Order of two Bloch levels at Γ in an orthorhombic lattice with space group Pmc2₁

A particle in the infinite continuum has H = −∇² + V, with

V = −0.2 C₁ − 0.2 C₂ − 0.2 C₃ − 0.1 C₄
C₁ = cos x
C₂ = cos x cos y
C₃ = sin y sin z
C₄ = cos x sin y cos z

The coordinates are the phases bᵢ·r of the cell's reciprocal basis, so ∇² = ∂x² + 1.5∂y² + 2∂z², with energies in units of ħ²b₁²/2m. Reciprocal vectors G = (h, j, l) have integer entries, and |G|² = h² + 1.5j² + 2l².

At Bloch vector k = (0, 0, 0), sector A is even under (x, y, z) → (x, −y, z + π), and odd under (−x, y, z). Sector B is even under (−x, y, z) and (x, −y, z + π). Bound their lowest levels, E_A and E_B, and Δ = E_B − E_A.

Bounds and percentage ranges are rounded outwards (lower limits down, upper ones up). Percentages, and bounds on Δ for this V, come from the printed numbers.

Term by term V ≥ −(0.2×1 + 0.2×1 + 0.2×1 + 0.1×1) = −0.7, and subdividing the cell proves V ≥ v = −0.501.

Sector A has symmetrized waves of kinetic energy 1, 2.5, 4, …, of which eleven are needed.

function | kinetic energy t | mean square
f₁ = sin x | 1 | 1/2
f₂ = sin x cos y | 2.5 | 1/4
f₃ = sin 2x | 4 | 1/2
f₄ = sin x sin y cos z | 4.5 | 1/8
f₅ = sin x sin y sin z | 4.5 | 1/8
f₆ = sin 2x cos y | 5.5 | 1/4
f₇ = sin 2x sin y cos z | 7.5 | 1/8
f₈ = sin 2x sin y sin z | 7.5 | 1/8
f₉ = sin 3x | 9 | 1/2
f₁₀ = sin 3x cos y | 10.5 | 1/4
f₁₁ = sin 3x sin y cos z | 12.5 | 1/8

C₁f₁ = (1/2) f₃
C₂f₁ = (1/2) f₆
C₃f₁ = f₅
C₄f₁ = (1/2) f₇
Vf₁ = −0.1 f₃ − 0.2 f₅ − 0.1 f₆ − 0.05 f₇
C₁f₃ = (1/2) f₁ + (1/2) f₉
C₂f₃ = (1/2) f₂ + (1/2) f₁₀
C₃f₃ = f₈
C₄f₃ = (1/2) f₄ + (1/2) f₁₁
Vf₃ = −0.1 f₁ − 0.1 f₂ − 0.05 f₄ − 0.2 f₈ − 0.1 f₉ − 0.1 f₁₀ − 0.05 f₁₁

So f₁ has energy θ = 1, and squared couplings (after normalization) w₃ = 0.1² = 0.01, w₅ = 0.2²/4 = 0.01, w₆ = 0.1²/2 = 0.005 and w₇ = 0.05²/4 = 0.000625. Orthogonal to f₁ and f₃, H ≥ t + v ≥ 2.5 − 0.501 = 1.999. So E = 0.9919 is a lower bound if the Schur complement of H − E on f₁ and f₃ is nonnegative. Each other function lowers that by at most the product of its couplings over t + v − E, which leaves 1/2 × [[a, b], [b, c]], with
a = 0.0081 − 0.01/3.0071 − 0.005/4.0071 − 0.000625/6.0071 ≥ 0.00342
c = 3.0081 − 0.005/1.0071 − 0.000625/3.0071 − 0.01/6.0071 − 0.01/7.5071 − 0.005/9.0071 − 0.000625/11.0071 ≥ 2.99931
b = −0.1
As a > 0 and ac ≥ b², E_A ≥ 0.9919. From above, f₁ + u f₃ has energy (1 − 0.2 u + 4 u²)/(1 + u²), and u = 0.033 gives E_A ≤ 0.9967.

Sector B starts at t = 0, 1, 1.5, …, of which eleven are needed.

function | t | mean square
g₁ = 1 | 0 | 1
g₂ = cos x | 1 | 1/2
g₃ = cos y | 1.5 | 1/2
g₄ = cos x cos y | 2.5 | 1/4
g₅ = sin y sin z | 3.5 | 1/4
g₆ = sin y cos z | 3.5 | 1/4
g₇ = cos 2x | 4 | 1/2
g₈ = cos x sin y sin z | 4.5 | 1/8
g₉ = cos x sin y cos z | 4.5 | 1/8
g₁₀ = cos 2x cos y | 5.5 | 1/4
g₁₁ = cos 2x sin y cos z | 7.5 | 1/8

C₁g₁ = g₂
C₂g₁ = g₄
C₃g₁ = g₅
C₄g₁ = g₉
Vg₁ = −0.2 g₂ − 0.2 g₄ − 0.2 g₅ − 0.1 g₉
C₁g₂ = (1/2) g₁ + (1/2) g₇
C₂g₂ = (1/2) g₃ + (1/2) g₁₀
C₃g₂ = g₈
C₄g₂ = (1/2) g₆ + (1/2) g₁₁
Vg₂ = −0.1 g₁ − 0.1 g₃ − 0.05 g₆ − 0.1 g₇ − 0.2 g₈ − 0.1 g₁₀ − 0.05 g₁₁

Here θ = 0, and w₂ = 0.2²/2 = 0.02, w₄ = 0.2²/4 = 0.01, w₅ = 0.2²/4 = 0.01 and w₉ = 0.1²/8 = 0.00125. Keeping g₁ and g₂, with E = −0.0284 below 1.5 − 0.501:
a = 0.0284 − 0.01/2.0274 − 0.01/3.0274 − 0.00125/4.0274 ≥ 0.01985
c = 0.5142 − 0.005/1.0274 − 0.000625/3.0274 − 0.005/3.5274 − 0.005/4.0274 − 0.0025/5.0274 − 0.0003125/7.0274 ≥ 0.50592
b = −0.1
As a > 0 and ac ≥ b², E_B ≥ −0.0284. From above, g₁ + u g₂ has energy (−0.2 u + 0.5 u²)/(1 + 0.5 u²), and u = 0.2 gives E_B ≤ −0.0196.

So far −1.0251 ≤ Δ ≤ −1.0115, which already puts B lower. Now let P project on a sector's n functions of least kinetic energy, listed above or not. Ritz's upper bound ignores the rest. Schur's lower bound keeps the couplings to them, but lowers V to −0.501 among them. Aronszajn's lowers W = V + 0.501 ≥ 0 to WP(PWP)⁻¹PW, and also bounds the second level, which Temple's inequality needs.

sector | n | Ritz (upper) | Schur | Aronszajn | Temple | (upper − best lower)/splitting | time
A | 1 | 1.0000 | 0.9913 | 0.9914 | 0.9743 | 0.84% | 5 ms
A | 3 | 0.9967 | 0.9919 | 0.9920 | 0.9861 | 0.46% | 7 ms
A | 7 | 0.99271 | 0.99258 | 0.99258 | 0.99222 | 0.013% | 8 ms
A | 18 | 0.9925970 | 0.9925958 | 0.9925958 | 0.9925892 | 0.00012% | 8 ms
B | 1 | 0.000 | −0.046 | −0.042 | −0.073 | 4.1% | 6 ms
B | 3 | −0.0197 | −0.0285 | −0.0282 | −0.0412 | 0.83% | 8 ms
B | 7 | −0.02660 | −0.02704 | −0.02703 | −0.02837 | 0.042% | 7 ms
B | 18 | −0.0269836 | −0.0269875 | −0.0269874 | −0.0270167 | 0.00037% | 10 ms

Hence −1.0195844 ≤ Δ ≤ −1.0195794, and B is lower. Among all the levels at this k (uncertified), E_B is band 1.

First-order perturbation theory gives Δ = −1. Second order gives 1 − 0.01/3 − 0.01/3.5 − 0.005/4.5 − 0.000625/6.5 ≈ 0.9926023 for A, which is provably too high, by 0.00051% to 0.00064% of |Δ|. For B it gives 0 − 0.02/1 − 0.01/2.5 − 0.01/3.5 − 0.00125/4.5 ≈ −0.0271349, which is provably too low, by 0.014% to 0.015% of |Δ|.

With λV in place of V, the two unrounded second-order sums predict Δ ≈ −1 − 0.01974 λ².

λ | predicted | certified Δ
−1 | −1.02 | [−1.02, −1.01]
0.25 | −1.00 | [−1.01, −1.00]
0.5 | −1.00 | [−1.01, −1.00]
1 | −1.02 | [−1.02, −1.01]
2 | −1.08 | [−1.08, −1.07]
4 | −1.32 | [−1.29, −1.28]